16 repelling beads joined by 15 springs into a star with arms of 1, 1, 1, 4, 4 and 4 springs

Classical beads a to p move in three dimensions. Each of the springs ab, bc, cd, de, ef, eg, eh, ei, em, ij, jk, kl, mn, no, op has the energy r²/2, and each of the 120 pairs of beads adds 1/r, r being their distance. Springs can cross. Enclose the lowest energy E₀.

Bounds are rounded outwards (lower ones down, upper ones up), the best c down, and energies in other dimensions up. Unless stated otherwise, gaps come from the printed bounds.

For any w > 0, 1/r ≥ m(w) − wr²/2 with m = (3/2)w^(1/3), and equality at w = 1/r³. Giving each pair a weight w leaves Σ m(w) plus a quadratic form in the positions, with the matrix Ω = L − L(w), where L is the springs' graph Laplacian and L(w) that of the weights. So Ω ⪰ 0 proves E₀ ≥ Σ m(w).

Equal weights. The degrees are 1, 2, 2, 2, 6, 1, 1, 1, 2, 2, 2, 1, 2, 2, 2, 1, and det(λ − L) = λ(λ − 1)⁵(λ³ − 6λ² + 9λ − 1)²(λ⁴ − 13λ³ + 51λ² − 67λ + 16). Its lowest nonzero root, 0.12061, must cover the eigenvalue 16w of L(w), so w = 0.007538 (rounded down) and E₀ ≥ 35.29.

Paths. There are 15, 24, 21, 21, 21, 9, 6, 3 pairs at graph distances D = 1, 2, 3, 4, 5, 6, 7, 8. Try w = c/D³. By Cauchy–Schwarz a pair's r² is at most D times the sum of r² along a shortest path, so it loads each spring there by c/D², shared equally among such paths. The loads, divided by c, are
de ei em: 1 + 6/4 + 8/9 + 10/16 + 11/25 + 6/36 + 4/49 + 2/64 = 4.7334
cd ij mn: 1 + 2/4 + 7/9 + 8/16 + 9/25 + 6/36 + 4/49 + 2/64 = 3.4173
ef eg eh: 1 + 5/4 + 3/9 + 3/16 + 3/25 = 2.8908
bc jk no: 1 + 2/4 + 2/9 + 6/16 + 7/25 + 4/36 + 4/49 + 2/64 = 2.6012
ab kl op: 1 + 1/4 + 1/9 + 1/16 + 5/25 + 2/36 + 2/49 + 2/64 = 1.7512
Loads up to 1 keep Ω ⪰ 0, so c ≈ 0.2113. The unrounded c gives m ≈ 0.8934, 0.4467, 0.2978, 0.2233, 0.1787, 0.1489, 0.1276, 0.1117 and E₀ ≥ 41.25. Testing Ω directly allows c = 0.3151, for 47.13.

Free weights. E is convex in the Gram matrix of the beads, so its minimum in 15 dimensions is easy to find, and its unrounded distances give the best w, here rounded down.
pairs | D | r | w | m | r in 3D
ab kl op | 1 | 1.162 | 0.636 | 1.2900 | 1.16
bc jk no | 1 | 1.364 | 0.394 | 1.0997 | 1.36–1.37
cd ij mn | 1 | 1.549 | 0.268 | 0.9671 | 1.55
de ei em | 1 | 1.937 | 0.137 | 0.7733 | 1.94–1.98
ef eg eh | 1 | 1.342 | 0.414 | 1.1180 | 1.31–1.33
ac jl np | 2 | 2.526 | 0.062 | 0.5937 | 2.53
bd ik mo | 2 | 2.913 | 0.0404 | 0.5147 | 2.92
ce ej en | 2 | 3.486 | 0.0236 | 0.4303 | 3.49–3.53
df dg dh fi fm gi gm hi hm | 2 | 2.416 | 0.0709 | 0.6208 | 2.01–3.24
di dm im | 2 | 3.308 | 0.0276 | 0.4533 | 3.17–3.75
fg fh gh | 2 | 2.196 | 0.0944 | 0.6830 | 1.89–2.63
ad il mp | 3 | 4.076 | 0.0147 | 0.3674 | 4.08
be ek eo | 3 | 4.850 | 0.00876 | 0.3092 | 4.85–4.89
cf cg ch fj fn gj gn hj hn | 3 | 3.797 | 0.0182 | 0.3946 | 3.34–4.79
ci cm dj dn in jm | 3 | 4.706 | 0.00959 | 0.3187 | 4.52–5.23
ae el ep | 4 | 6.012 | 0.0046 | 0.2495 | 6.02–6.06
bf bg bh fk fo gk go hk ho | 4 | 5.092 | 0.00757 | 0.2945 | 4.61–6.16
bi bm dk do io km | 4 | 5.999 | 0.00463 | 0.2500 | 5.79–6.55
cj cn jn | 4 | 5.968 | 0.0047 | 0.2513 | 5.74–6.64
af ag ah fl fp gl gp hl hp | 5 | 6.219 | 0.00415 | 0.2411 | 5.73–7.32
ai am dl dp ip lm | 5 | 7.122 | 0.00276 | 0.2104 | 6.90–7.69
bj bn ck co jo kn | 5 | 7.174 | 0.0027 | 0.2089 | 6.90–7.92
aj an cl cp jp ln | 6 | 8.241 | 0.00178 | 0.1818 | 7.94–9.03
bk bo ko | 6 | 8.313 | 0.00174 | 0.1804 | 8.01–9.16
ak ao bl bp kp lo | 7 | 9.331 | 0.00123 | 0.1607 | 8.99–10.25
al ap lp | 8 | 10.311 | 0.000912 | 0.1455 | 9.94–11.31
Ω has the diagonal 0.257, 0.878, 1.16, 1.238, 4.236, 0.095, 0.095, 0.095, 1.238, 1.16, 0.878, 0.257, 1.238, 1.16, 0.878, 0.257, and exact elimination finds only the positive pivots 0.257, 0.362, 0.403, 0.186, 0.832, 0.001, 0.0006, 0.0005, 0.726, 0.602, 0.361, 0.0005, 0.251, 0.168, 0.01. So E₀ ≥ 50.22. Weights of 14 digits (0.04 s) give 50.24, and with the best of 150 descents in 3D,
50.24 ≤ E₀ ≤ 50.52.

Relative to the upper bound, the gap is 30% with equal weights, 18% with paths, 6.7% with the best c and 0.55% with free weights. The relaxed optimum spans 5 dimensions (numerically), with Σx² = 111, 111, 3.15, 2.41, 2.41 along its principal axes. The trial has Σx² = 135, 95.3, 3.54. Of the gap, from unrounded values, 1.1% is the quadratic form Ω, and the tangents lose 98.9%, led by the rows of df (41.0%), fg (14.9%) and cf (14.5%). The best energies found in 1D (64.72) and in 2D (51.07) obey the same bound.